⁴⁴Ti in the f7/2–p3/2 shell model with a Gaussian force

⁴⁴Ti is modelled as two protons and two neutrons outside an inert ⁴⁰Ca core, in the finite basis of the orbits 0f7/2 and 1p3/2 at ε = 0 and 2.1 MeV. They interact only through the force v exp(−r₁₂²/b²), for oscillator orbitals of length b, with v = −30, −30, 0 and 0 MeV in triplet-even, singlet-even, triplet-odd and singlet-odd states. Bound the ground-state energy E, the lowest of 448 levels.

Bounds are rounded outwards (lower ones down, upper ones up). Gaps come from the printed numbers, and each set of other percentages is rounded to sum to 100%, counting any unlisted rest.

Diagonal elements of the interaction V, in MeV:
f7/2–f7/2, J = 0…7: −1.98, −1.18, −0.84, −0.87, −0.41, −0.83, −0.28, −1.94
f7/2–p3/2, J = 2…5: −0.84, −0.98, −0.47, −1.92 (T = 0) and −1.22, −0.23, −0.46, 0 (T = 1)
p3/2–p3/2, J = 0…3: −1.84, −1.15, −0.58, −1.75
Between J = 0 pairs in f7/2, p3/2, V ≈ [−1.98, −0.66; −0.66, −1.84].

Average over all determinants of protons (f7/2)², neutrons (f7/2)². Pair counts times means of the unrounded V, isospin 0 then 1, are 2.25·(−1.330) + 3.75·(−0.481) for f7/2–f7/2. With Σε = 0, this centroid gives E ≤ −4.79.

H is the sum over 6 pairs of V + (ε₁ + ε₂)/3, whose lowest eigenvalues, with their (J, T), are at least −2.221 (0, 1), −1.941 (7, 0), −1.667 (5, 0) and −1.272 (1, 0). So E ≥ 6·(−2.221) ≥ −13.33. By Yang's bound one pair state holds at most 4·22/(2·24) = 11/6 pairs, so filling the multiplets gives E ≥ (11/2)·(−2.221) + (1/2)·(−1.941) ≥ −13.19.

Minimizing ⟨H⟩ over two-body density matrices that obey necessary conditions gives a lower bound. Coupled to good angular momentum, the matrix has 30 entries. D, Q and G require ⟨O†O⟩ ≥ 0 for O = aa, a†a† and a†a, and T1 and T2 require ⟨O†O + OO†⟩ ≥ 0 for a†a†a† and a†a†a, in blocks labelled by the rank and isospin of O. Where a row's optimum clearly violates a block not yet imposed, one is named.
conditions | blocks, largest size | E ≥ | gap | violated eigenvalue | time
D | 12, 3 | −13.33 | 68% | G(1, 0): −0.44 | 10 ms
DQ | 24, 3 | −13.33 | 68% | G(1, 0): −0.44 | 20 ms
DG | 28, 4 | −10.69 | 16% | T2(9/2, 1/2): −0.056 | 30 ms
DQG | 40, 4 | −10.69 | 16% | T2(9/2, 1/2): −0.056 | 30 ms
+T1 | 58, 12 | −10.69 | 16% | T2(9/2, 1/2): −0.056 | 80 ms
+T2 | 79, 34 | −10.17 | 5.7% | – | 0.2 s
From above, Hartree–Fock (50 ms) gives −8.07 and diagonalization (448 states, 10 ms) gives −9.88. So −10.17 ≤ E ≤ −9.88 MeV, with the lower bound from the +T2 row, whose own certificate isn't printed. Gaps to that upper bound are shares of 5.09 MeV, the trial state's gain below the centroid.

In the trial state, the DQG certificate's squares make up its gap of 0.81 MeV (G 69%, D 31%). Of its 16 G blocks, these matter most. Listed, from unrounded values, are the lowest eigenvalue at the DQ optimum, the MeV lost if the block is dropped, its squares' value in the trial state, and the main transitions in its leading square.
block | eigenvalue | loss | value | transitions
(0, 1) | 0.12 | 0.66 | 0.002 | 61% f7/2→f7/2, 39% p3/2→p3/2
(7, 0) | −0.44 | 0.27 | 0.21 | 100% f7/2→f7/2
(5, 0) | −0.44 | 0.13 | 0.08 | 77% p3/2→f7/2, 14% f7/2→f7/2, 9% f7/2→p3/2
(3, 0) | −0.44 | 0.092 | 0.07 | 78% f7/2→f7/2, 17% p3/2→f7/2
(1, 0) | −0.44 | 0.039 | 0.04 | 95% p3/2→p3/2, 5% f7/2→f7/2
(1, 1) | 0.00 | 0.012 | 0.11 | 66% f7/2→f7/2, 34% p3/2→p3/2
(2, 0) | −0.21 | 0.011 | 0.03 | 82% p3/2→f7/2, 18% f7/2→p3/2

The orbits' occupations (uncertified), and the number of pairs in the fullest J = 0 isotriplet, with I the total spin:
optimum | f7/2 | p3/2 | pairs | ⟨I²⟩
DQ | 3.52 | 0.48 | 6.00 | −114.4
DQG | 3.71 | 0.29 | 2.11 | 8.3
+T1 | 3.71 | 0.29 | 2.11 | 8.3
+T2 | 3.70 | 0.30 | 1.89 | 0.7
Hartree–Fock | 4.00 | 0 | 0.75 | 14.0
diagonalization | 3.79 | 0.21 | 1.83 | 0

The lowest level of each of these spins, with the same H, has these two lower bounds and upper bound:
I | DQG | +T2 | E ≤
0 | −10.58 | −10.14 | −9.88
2 | −10.67 | −10.09 | −9.03
4 | −10.58 | −9.85 | −8.26
6 | −10.24 | −9.34 | −7.70
8 | −9.51 | −8.58 | −6.73
10 | −8.39 | −7.55 | −6.25
These figures can't order I = 2 against I = 0. Above the I = 0 level, I = 4 lies at 0.03 to 1.88, I = 6 lies at 0.54 to 2.44 and I = 8 lies at 1.30 to 3.41 MeV, and I = 10 lies above it too.